Free energy of a lattice gas with plaquette interactions

Each site of the infinite square lattice is empty (0) or occupied (1). Every 2×2 block has Boltzmann weight 1 with no particle, just a diagonal pair or three particles; 2 with four particles; and is otherwise forbidden. Bound κ = lim Z^(1/N), where Z sums these weights on a rectangle of N sites with free boundaries. The free energy per site is −kT ln κ.

Bounds are rounded outwards (lower ones down, upper ones up), and the gaps between them come from the printed numbers.

Let λₙ and μₙ be the growth factors of Z per row on an open strip and on a cylinder, with rows of n sites. Building Z column by column instead uses a matrix S that is symmetric, because the weights are mirror symmetric. Rayleigh's principle for S, with half of a strip as trial vector, gives κ^(n−m) ≥ λₙ/λₘ for odd m < n, and tr Sⁿ gives κⁿ ≤ μₙ for even n (Calkin–Wilf).

Each growth factor is the top eigenvalue of a transfer matrix T. Rows equivalent under spatial symmetry form one class. Entry (i, j) sums the weights of all rows of class j that can follow one of class i. Rows that are forbidden, or that nothing can follow, are left out.

Strip of 1, on 0, 1: T = [1 1; 1 1], so λ₁ = 2.
Strip of 2, on 00, 01, 11: T = [1 0 0; 0 1 1; 0 2 2], so λ₂ = 3.
Cylinder of 2, joined both ways round, on 00, 01, 11: T = [1 0 0; 0 1 1; 0 2 4] has the characteristic factor x² − 5x + 2, so μ₂ = (5 + √17)/2 ≈ 4.5616.
Strip of 3, on 000, 010, 011, 101, 111: T = [1 0 0 0 0; 0 0 0 1 1; 0 0 1 1 2; 0 1 2 0 1; 0 1 4 1 4] has the characteristic factor x³ − 5x² − 9x + 5, so λ₃ ≈ 6.3022.
Cylinder of 3, on 000, 011, 111: T = [1 0 0; 0 2 2; 0 6 8] has the characteristic factor x² − 10x + 4, so μ₃ = 5 + √21 ≈ 9.5826.
Strip of 4, on 0000, 0101, 0110, 0111, 1011, 1111: T = [1 0 0 0 0 0; 0 1 0 1 1 1; 0 0 0 0 2 2; 0 1 0 2 3 4; 0 1 1 3 1 2; 0 2 2 8 4 8] has the characteristic factor x⁴ − 12x³ − 22x² + 48x − 16, so λ₄ ≈ 13.383.
Cylinder of 4, on 0000, 0101, 0111, 1111: T = [1 0 0 0; 0 1 2 1; 0 1 5 4; 0 2 16 16] has the characteristic factor x³ − 22x² + 33x − 6, so μ₄ ≈ 20.396.
Strip of 5, on 00000, 01010, 01011, 01101, 01110, 01111, 10101, 10111, 11011, 11111: T = [1 0 0 0 0 0 0 0 0 0; 0 0 0 0 0 0 1 2 0 1; 0 0 0 1 0 1 1 3 0 2; 0 0 1 1 0 2 0 1 1 2; 0 0 0 0 0 0 1 4 1 4; 0 0 1 2 0 4 1 6 2 8; 0 1 2 0 1 2 0 0 1 1; 0 1 3 1 2 6 0 1 2 4; 0 0 0 2 1 4 1 4 0 4; 0 1 4 4 4 16 1 8 4 16] has the characteristic factor x⁷ − 22x⁶ − 193x⁵ + 246x⁴ + 1095x³ − 1274x² − 263x + 154, so λ₅ ≈ 28.437.
Strip of 6, on 000000, 010101, 010110, 010111, 011011, 011101, 011110, 011111, 101011, 101101, 101111, 110111, 111111: T = [1 0 0 0 0 0 0 0 0 0 0 0 0; 0 1 0 1 0 1 0 1 1 0 1 1 1; 0 0 0 0 0 0 0 0 1 1 3 1 2; 0 1 0 1 0 2 0 2 2 1 5 2 4; 0 0 0 0 1 1 0 2 1 1 4 2 4; 0 1 0 2 1 2 0 4 1 0 2 3 4; 0 0 0 0 0 0 0 0 2 2 8 4 8; 0 1 0 2 2 4 0 8 3 2 12 8 16; 0 1 1 2 1 1 1 3 1 0 1 2 2; 0 0 2 2 2 0 2 4 0 0 0 2 2; 0 1 3 5 4 2 4 12 1 0 2 6 8; 0 1 1 2 2 3 2 8 2 1 6 4 8; 0 2 4 8 8 8 8 32 4 2 16 16 32], so λ₆ ≈ 60.429.
Cylinder of 6, on 000000, 010101, 010111, 011011, 011111, 111111: T = [1 0 0 0 0 0; 0 1 3 0 3 1; 0 1 5 1 9 4; 0 0 2 2 8 4; 0 1 9 4 28 16; 0 2 24 12 96 64] has the characteristic factor x⁵ − 100x⁴ + 742x³ − 1210x² + 340x − 20, so μ₆ ≈ 92.084.
Cylinder of 8, on 00000000, 01010101, 01010111, 01011011, 01011111, 01101111, 01110111, 01111111, 11111111: T = [1 0 0 0 0 0 0 0 0; 0 1 4 0 4 0 2 4 1; 0 1 6 1 9 2 4 13 4; 0 0 1 3 5 6 1 12 4; 0 1 9 5 21 12 8 44 16; 0 0 2 6 12 16 4 40 16; 0 1 8 2 16 8 9 40 16; 0 1 13 12 44 40 20 144 64; 0 2 32 32 128 128 64 512 256], so μ₈ ≈ 415.83.

Each eigenvalue lies between a Rayleigh quotient and the largest ratio (Tv)ᵢ/vᵢ of a positive vector (Collatz–Wielandt), and what follows uses those enclosures unrounded, or the exact values. The table takes the best m, and gives the least gap so far in ln κ over the estimated entropy, Δ ≈ 0.214 per site.
n | m | κ ≥ | κ ≤ | gap/Δ | time
2 | 1 | 1.5000 | 2.1358 | 165% | <0.01 s
3 | 1 | 1.7751 | – | 86% | <0.01 s
4 | 3 | 2.1234 | 2.1252 | 0.40% | <0.01 s
5 | 3 | 2.12420 | – | 0.22% | <0.01 s
6 | 5 | 2.1250186 | 2.1250267 | 0.0018% | <0.01 s
7 | 5 | 2.1250213 | – | 0.0012% | <0.01 s
8 | 7 | 2.125024413 | 2.125024482 | 1.5×10⁻⁵% | <0.01 s
9 | 7 | 2.125024423 | – | 1.3×10⁻⁵% | <0.01 s
10 | 9 | 2.1250244349 | 2.1250244362 | 2.9×10⁻⁷% | <0.01 s

Parity matters here: μ₃^(1/3) = 2.12403 is below κ. The trial vector may also weight the states 0, 1 along each side of the strip: (1, 3) lifts √(λ₃/λ₁) from 1.7751 to 2.1123, and (1, 3) lifts √(λ₅/λ₃) from 2.1242063 to 2.1250145.

Altogether 0.75378330108 ≤ ln κ ≤ 0.75378330170. With all weights raised to the powers 1 ∓ 0.0001, μ₁₀ gives κ ≤ 2.1249097775 and κ ≤ 2.1251391083. As ln κ is convex in that power, chords to κ ≥ 2.1250244349 bound its slope, the mean log weight per site: 0.539572 ≤ ⟨ln w⟩ ≤ 0.539619. So the entropy has 0.214164 ≤ ln κ − ⟨ln w⟩ ≤ 0.214212.